Rydberg blockade on an 11-site fragment of the face-centred cubic lattice, at detuning Δ = 6

Among 11 atoms, the blockaded pairs are 1–3, 1–4, 1–6, 1–7, 1–9, 2–4, 2–5, 2–7, 2–8, 2–10, 3–6, 3–9, 4–7, 4–9, 4–10, 5–8, 5–10, 6–9, 7–9, 7–10, 7–11, 8–10, 9–11, 10–11. No such pair may be doubly excited. In units of half the Rabi frequency, H = −Σ σˣᵢ − Δk on the allowed configurations, where k counts excited atoms and Δ = 6. Bound the lowest energy E₀.

Bounds, including those on Hψ/ψ, ⟨k⟩ and the cliques' levels, are rounded outwards (lower ones down, upper ones up). Widths come from the printed bounds.

Keeping the blockade only inside the cliques {1,3,6,9}, {2,4,7,10}, {5,8}, {11} enlarges the space, which can only lower the energy. Each clique is then a superatom whose drive grows as √size, with lowest level −(6 + √(36 + 4×4))/2 > −6.606, −(6 + √(36 + 4×2))/2 > −6.317 and −(6 + √(36 + 4×1))/2 > −6.163, so E₀ ≥ −2×6.606 − 6.317 − 6.163 = −25.692.

Off-diagonal elements are ≤ 0, so E₀ ≥ min Hψ/ψ for any ψ > 0 (Barta). The N(k) configurations with k excitations leave at most F(k) atoms free to be excited. Take ψ = 2.3ᵏ. Then Hψ/ψ (last column) is lowest for an excited set that leaves the most free:
k | N | such a set | its free atoms | F | −k/2.3 − 6k − 2.3F ≥
0 | 1 | {} | {1…11} | 11 | −25.3
1 | 11 | {3} | {2,4,5,7,8,10,11} | 7 | −22.54
2 | 31 | {3,11} | {2,4,5,8} | 4 | −22.07
3 | 21 | {3,4,11} | {5,8} | 2 | −23.91
4 | 4 | {3,4,5,11} | {} | 0 | −25.74
So this ψ gives E₀ ≥ −25.74. From above, ψ = 7.8ᵏ weights the rows by N×60.84ᵏ, mostly k = 3 (7.9%) and k = 4 (91.9%). The unrounded weights give ⟨k⟩ ≥ 3.916, so E₀ ≤ −(6 + 2/7.8)⟨k⟩ ≤ −24.50.

Now let ψ be any function of k. Barta gives E₀ ≥ −25.27 if every ratio r(k) = ψ(k+1)/ψ(k) has F(k)r(k) ≤ 25.27 − 6k − k/r(k−1). Rounding each down:
  r(0) = 25.27/11 → 2.297
  r(1) = (25.27 − 6 − 1/2.297)/7 → 2.69
  r(2) = (25.27 − 12 − 2/2.69)/4 → 3.131
  r(3) = (25.27 − 18 − 3/3.131)/2 → 3.155
and finally 25.27 − 24 − 4/3.155 ≈ 0.0022 ≥ 0. This is a tridiagonal eigenproblem with squared off-diagonals (k+1)F(k) = 11, 14, 12, 8. Rayleigh's upper bound replaces F(k) by its mean (k+1)N(k+1)/N(k), giving 11, 2²×31/11 ≈ 11.3, 3²×21/31 ≈ 6.10, 4²×4/21 ≈ 3.05.

Or each excited atom brings its own factor:
atoms | neighbours | factor | true occupation ≈
3, 5, 6, 8 | 3: {1,6,9} | 3.16 | 0.48
11 | 11: {7,9,10} | 5.71 | 0.97
1, 2 | 1: {3,4,6,7,9} | 0.29 | <0.0001
4 | 4: {1,2,7,9,10} | 5.59 | 0.97
7 | 7: {1,2,4,9,10,11} | 0.16 | <0.0001
9, 10 | 9: {1,3,4,6,7,11} | 0.15 | <0.0001
Of the 68 configurations, none is worse than the first of these three:
  {9,10} excited, none free: −12 − 2/0.15 ≥ −25.334
  {1,2,11} excited, none free: −18 − 2/0.29 − 1/5.71 ≥ −25.072
  {4,11} excited, {3,5,6,8} free: −12 − 1/5.59 − 1/5.71 − 4×3.16 ≥ −24.995
So E₀ ≥ −25.334, against −25.74 with one factor.

Barta's and Rayleigh's bounds, each optimized separately, with parameters counted after symmetry and widths relative to the 0.9583 that driving provably gains below −24:
  ψ(k), from the two tridiagonal eigenvalues (4 parameters): [−25.2679, −24.5083], 79%
  a factor per excited atom (6 parameters): [−24.9873, −24.9582], 3.0%
  × a function of k (9 parameters): [−24.9602, −24.9582], 0.21%
  × a factor per free atom (14 parameters): [−24.958333, −24.958300], 0.0034%
  × second-neighbour pair factors (19 parameters): [−24.958315, −24.958300], 0.0016%
  eigenvector (all 68 configurations): [−24.958301, −24.958300]

Eigenvectors also give E₀ ≥ −23.9966 at Δ = 5.75 and −25.9229 at 6.25. By concavity in Δ, the ground state's ⟨k⟩ lies between 4(24.9583 − 23.9966) = 3.8468 and 4(25.9229 − 24.9583) = 3.8584. So a measurement finds one of the 4 maximum independent sets with probability ≥ ⟨k⟩ − 3 ≥ 0.8468 (numerically 0.86).